Density-matrix bounds for formyl chloride (CHOCl) as the C–Cl bond stretches, (6e, 6o)

The model geometry is planar Cs, with these bond lengths in Å: C–Cl 1.77; C–O 1.18; C–H 1.11. Angles: O–C–Cl 124°, H–C–Cl 110°. From there C–Cl is set to r = 1.5, 1.77, 2.1, 2.6, 3, 3.5 and 4.4 Å, the pieces moving rigidly. At each point H is the Coulomb Hamiltonian of 6 electrons in the 6 natural orbitals of a ¹A′ CASSCF/cc-pVDZ solution, with 13 inner orbitals (11 a′, 2 a″) kept full. This finite model is defined by its integrals in double precision, and its lower bounds say nothing about the continuum.

Orbitals at 1.77 Å (Cs labels; main atomic weights):
1 (a′): σ(C–H); H 1s 42%, C 2p 31%
2 (a′): σ(C–Cl); Cl 3p 59%, C 2p 29%
3 (a″): π(C–O); O 2p 63%, C 2p 36%
4 (a″): π*(C–O); C 2p 59%, O 2p 36%
5 (a′): σ*(C–Cl, C–H); Cl 3p 30%, C 2s 26%, C 2p 20%
6 (a′): σ*(C–H); H 1s 40%, C 2p 36%, non-valence 10%

E(r) is H's lowest singlet eigenvalue, in millihartree (mEh) from −572.811 hartree. The correlation energy will mean its depth below the restricted Hartree–Fock solution of H that is reached from Φ, the closed-shell determinant of these orbitals with most weight in that state. How do the lower bounds hold up along this path, and do MP2 or coupled cluster fall below them?

Energy bounds are rounded outwards (lower ones down, upper ones up), and MP2, CCSD and CCSD(T) energies towards E. The bounds' gaps, and the percentages that follow, come from the printed numbers.

⟨H⟩ is linear in the one- and two-electron density matrices (the moments), so its minimum under conditions that every state obeys is a lower bound, here certified in interval arithmetic. The minimizing moments are called the optimum. With annihilators a, occupations n = a†a and their total N, ⟨B†B⟩ ≥ 0 for any linear combination B of monomials aa (D), a†a† (Q) or a†a (G). For aaa (T1) or a†aa (T2), the three-electron terms cancel in ⟨B†B + BB†⟩ ≥ 0. The moments are spin-invariant, and obey the sum rules ⟨X(N − 6)⟩ = ⟨XS_z⟩ = 0 for X = 1 or a†a.

Full CI gives the trial state Ψ (¹A′), which is numerically exact, so the gaps below are the lower bounds' own slack.
r | natural occupations | weight of Φ | correlation energy | E ≤
1.5 Å | 1.99 1.98 1.93 0.07 0.02 0.01 | 0.95 | 65.8 | −22.876
1.77 Å | 1.98 1.97 1.93 0.07 0.03 0.02 | 0.94 | 74.7 | −75.045
2.1 Å | 1.98 1.95 1.92 0.08 0.06 0.02 | 0.93 | 83.4 | −55.445
2.6 Å | 1.98 1.93 1.82 0.18 0.08 0.02 | 0.87 | 99.9 | −5.429
3 Å | 1.98 1.93 1.62 0.38 0.07 0.02 | 0.77 | 123 | 21.267
3.5 Å | 1.98 1.93 1.33 0.67 0.07 0.02 | 0.63 | 160 | 35.564
4.4 Å | 1.98 1.93 1.07 0.93 0.07 0.02 | 0.51 | 208 | 40.257

Lower bounds, with each gap as a share of the correlation energy:
r | DQ | DQG | DQG+T1 | DQG+T1+T2
1.5 Å | −133.1 (168%) | −26.86 (6.1%) | −23.334 (0.70%) | −22.920 (0.067%)
1.77 Å | −214.0 (186%) | −80.24 (7.0%) | −75.773 (0.97%) | −75.131 (0.12%)
2.1 Å | −199.6 (173%) | −61.66 (7.5%) | −56.534 (1.3%) | −55.576 (0.16%)
2.6 Å | −114.3 (109%) | −12.31 (6.9%) | −6.710 (1.3%) | −5.550 (0.12%)
3 Å | −81.3 (83%) | 14.02 (5.9%) | 19.815 (1.2%) | 21.147 (0.098%)
3.5 Å | −70.5 (66%) | 28.20 (4.6%) | 34.097 (0.92%) | 35.457 (0.067%)
4.4 Å | −73.4 (55%) | 32.99 (3.5%) | 39.107 (0.55%) | 40.175 (0.039%)
mean seconds | 0.07 | 0.1 | 0.3 | 1

Next is the DQG optimum, uncertified. An eigenvalue is the least value of a condition's mean square over B with coefficients of norm 1 (– if above −10⁻⁵).
r | DQG gap | largest difference from Ψ's occupations | T1 eigenvalue | T2 eigenvalue | gap closed by T1
1.5 Å | 3.984 | 0.0033 | −0.0031 | −0.0052 | 89%
1.77 Å | 5.195 | 0.0047 | −0.0042 | −0.0070 | 86%
2.1 Å | 6.215 | 0.0057 | −0.0057 | −0.0098 | 82%
2.6 Å | 6.881 | 0.0062 | −0.0070 | −0.012 | 81%
3 Å | 7.247 | 0.0068 | −0.0082 | −0.013 | 80%
3.5 Å | 7.364 | 0.0071 | −0.010 | −0.018 | 80%
4.4 Å | 7.267 | 0.0072 | −0.013 | −0.022 | 84%

At 1.77 Å, Ψ has the leading weights |222000⟩ 0.942, |220200⟩ 0.034, |202020⟩ 0.0072 (digits are occupations of that point's natural orbitals, in order). The DQG optimum violates T2, for example on orbitals 2 [σ(C–Cl)], 3 [π(C–O)], 4 [π*(C–O)] and 5 [σ*(C–Cl, C–H)]. Take B₁ = a†₂↓a₃↓a₃↑ and B₂ = a†₅↓a₄↓a₃↑ (braces are anticommutators).
rounded mean of | Ψ | DQG
{B₁†, B₁} = (1−n₂↓)n₃↑n₃↓ + n₂↓(1−n₃↑)(1−n₃↓) = n₂↓ − n₂↓n₃↑ − n₂↓n₃↓ + n₃↑n₃↓ | 0.0454 | 0.0453
{B₂†, B₂} = n₃↑n₄↓(1−n₅↓) + (1−n₃↑)(1−n₄↓)n₅↓ | 0.0021 | 0.0000
{B₁†, B₂} = [n₃↑ + (1−n₃↑)]a†₃↓a†₅↓a₄↓a₂↓ = a†₃↓a†₅↓a₄↓a₂↓ | −0.0063 | −0.0085
In the last column B₂ has a mean square of about zero, which by Cauchy–Schwarz leaves no room for such a cross term. For B = B₁ + 4B₂, ⟨B†B + BB†⟩ = 0.0453 + 16×0.0000 − 8×0.0085 = −0.0227, against 0.0286 in Ψ. Alone, this 2×2 block gives E ≥ −80.12, closing 2.3% of the gap.

That optimum also violates T1, for example on orbitals 1 [σ(C–H)], 3 [π(C–O)], 4 [π*(C–O)] and 5 [σ*(C–Cl, C–H)]. Take B₁ = a₅↑a₃↓a₃↑ and B₂ = a₄↑a₃↑a₁↓.
rounded mean of | Ψ | DQG
{B₁†, B₁} = n₃↑n₃↓n₅↑ + (1−n₃↑)(1−n₃↓)(1−n₅↑) = 1 − n₃↑ − n₃↓ − n₅↑ + n₃↑n₃↓ + n₃↑n₅↑ + n₃↓n₅↑ | 0.0459 | 0.0452
{B₂†, B₂} = n₁↓n₃↑n₄↑ + (1−n₁↓)(1−n₃↑)(1−n₄↑) | 0.0010 | −0.0002
{B₁†, B₂} = −[n₃↑ + (1−n₃↑)]a†₃↓a†₅↑a₄↑a₁↓ = −a†₃↓a†₅↑a₄↑a₁↓ | −0.0039 | −0.0066
The last column's −0.0002 for B₂ is already impossible, and the cross term makes it worse. For B = B₁ + 5B₂, ⟨B†B + BB†⟩ = 0.0452 − 25×0.0002 − 10×0.0066 = −0.0258, against 0.0319 in Ψ. Alone, this 2×2 block gives E ≥ −80.14, closing 1.9% of the gap.

At 3.5 Å, where the DQG gap is largest in mEh, Ψ has the leading weights |222000⟩ 0.634, |220200⟩ 0.320, |202020⟩ 0.022. The DQG optimum violates T2, for example on orbitals 2 [π(C–O)], 3 [σ(C–Cl)], 4 [σ*(C–Cl)] and 5 [π*(C–O)]. Take B₁ = a†₂↓a₃↓a₃↑ and B₂ = a†₅↑a₄↑a₃↑.
rounded mean of | Ψ | DQG
{B₁†, B₁} = (1−n₂↓)n₃↑n₃↓ + n₂↓(1−n₃↑)(1−n₃↓) = n₂↓ − n₂↓n₃↑ − n₂↓n₃↓ + n₃↑n₃↓ | 0.345 | 0.348
{B₂†, B₂} = n₃↑n₄↑(1−n₅↑) + (1−n₃↑)(1−n₄↑)n₅↑ | 0.002 | −0.001
{B₁†, B₂} = [n₃↑ + (1−n₃↑)]a†₃↓a†₅↑a₄↑a₂↓ = a†₃↓a†₅↑a₄↑a₂↓ | 0.016 | 0.034
The last column's −0.001 for B₂ is already impossible, and the cross term makes it worse. For B = B₁ − 7B₂, ⟨B†B + BB†⟩ = 0.348 − 49×0.001 − 14×0.034 = −0.177, against 0.219 in Ψ. Alone, this 2×2 block gives E ≥ 28.43, closing 3.1% of the gap.

That optimum also violates T1, for example on orbitals 2 [π(C–O)], 3 [σ(C–Cl)], 4 [σ*(C–Cl)] and 5 [π*(C–O)]. Take B₁ = a₅↑a₃↓a₃↑ and B₂ = a₄↑a₃↑a₂↓.
rounded mean of | Ψ | DQG
{B₁†, B₁} = n₃↑n₃↓n₅↑ + (1−n₃↑)(1−n₃↓)(1−n₅↑) = 1 − n₃↑ − n₃↓ − n₅↑ + n₃↑n₃↓ + n₃↑n₅↑ + n₃↓n₅↑ | 0.3453 | 0.3463
{B₂†, B₂} = n₂↓n₃↑n₄↑ + (1−n₂↓)(1−n₃↑)(1−n₄↑) | 0.0022 | 0.0007
{B₁†, B₂} = −[n₃↑ + (1−n₃↑)]a†₃↓a†₅↑a₄↑a₂↓ = −a†₃↓a†₅↑a₄↑a₂↓ | −0.0159 | −0.0342
In the last column the cross term's size exceeds the Cauchy–Schwarz limit √(0.3463×0.0007) = 0.0156. For B = B₁ + 7B₂, ⟨B†B + BB†⟩ = 0.3463 + 49×0.0007 − 14×0.0342 = −0.0982, against 0.2305 in Ψ. Alone, this 2×2 block gives E ≥ 28.29, closing 1.2% of the gap.

At 4.4 Å, Ψ has the leading weights |222000⟩ 0.510, |220200⟩ 0.444, |202020⟩ 0.017. The DQG optimum violates T2, for example on orbitals 3 [σ(C–Cl)], 4 [σ*(C–Cl)] and 5 [π*(C–O)]. Take B₁ = a†₅↓a₅↑a₃↓ and B₂ = a†₅↓a₅↑a₄↓.
rounded mean of | Ψ | DQG
{B₁†, B₁} = n₃↓n₅↑(1−n₅↓) + (1−n₃↓)(1−n₅↑)n₅↓ = n₅↓ + n₃↓n₅↑ − n₃↓n₅↓ − n₅↑n₅↓ | 0.002 | 0.000
{B₂†, B₂} = n₄↓n₅↑(1−n₅↓) + (1−n₄↓)(1−n₅↑)n₅↓ | 0.002 | 0.000
{B₁†, B₂} = [n₅↑(1−n₅↓) − (1−n₅↑)n₅↓]a†₃↓a₄↓ = (n₅↑ − n₅↓)a†₃↓a₄↓ | 0.000 | −0.005
In the last column B₁ has a mean square of about zero, which by Cauchy–Schwarz leaves no room for such a cross term. For B = B₁ + B₂, ⟨B†B + BB†⟩ = 0.000 + 0.000 − 2×0.005 = −0.010, against 0.004 in Ψ. Alone, this 2×2 block, the better of two tried, gives E ≥ 33.21, closing 3.0% of the gap.

MP2, CCSD (iterated from the CISD amplitudes) and CCSD(T) are floating-point values for the same H, on the restricted Hartree–Fock solution that Φ relaxes to. A value below a lower bound is marked with the first rung that shows it. Unmarked values lie above E.
r | HOMO–LUMO gap (hartree) | MP2 | CCSD | CCSD(T)
1.5 Å | 0.81 | −1.2 | −22.725 | −22.837
1.77 Å | 0.81 | −50.5 | −74.76 | −74.972
2.1 Å | 0.69 | −26.7 | −55.01 | −55.337
2.6 Å | 0.42 | 34.8 | −4.68 | −5.359
3 Å | 0.31 | 75.3 | 22.55 | 20.97 < DQG+T1+T2
3.5 Å | 0.22 | 107.5 | 37.44 | 33.66 < DQG+T1
4.4 Å | 0.14 | 114.3 | 42.4 | 34.5 < DQG+T1
CCSD(T) is below this H's exact energy at 3 Å, 3.5 Å and 4.4 Å, at 4.4 Å by at least 40.175 − 34.5 = 5.675 mEh (2.7% of the correlation energy).

One point's lower bound and another's upper bound enclose E(4.4 Å) − E(1.77 Å), which the trial energies put at 115.302.
conditions | at least | at most | width over that
DQG | 32.99 − (−75.045) = 108.035 | 40.257 − (−80.24) = 120.497 | 11%
DQG+T1 | 39.107 − (−75.045) = 114.152 | 40.257 − (−75.773) = 116.03 | 1.6%
DQG+T1+T2 | 40.175 − (−75.045) = 115.22 | 40.257 − (−75.131) = 115.388 | 0.15%
DQG proves that 1.77 Å is the lowest of these points in this orbital space, whereas DQ cannot rule out 1.5 Å, 2.1 Å, 2.6 Å or 3 Å.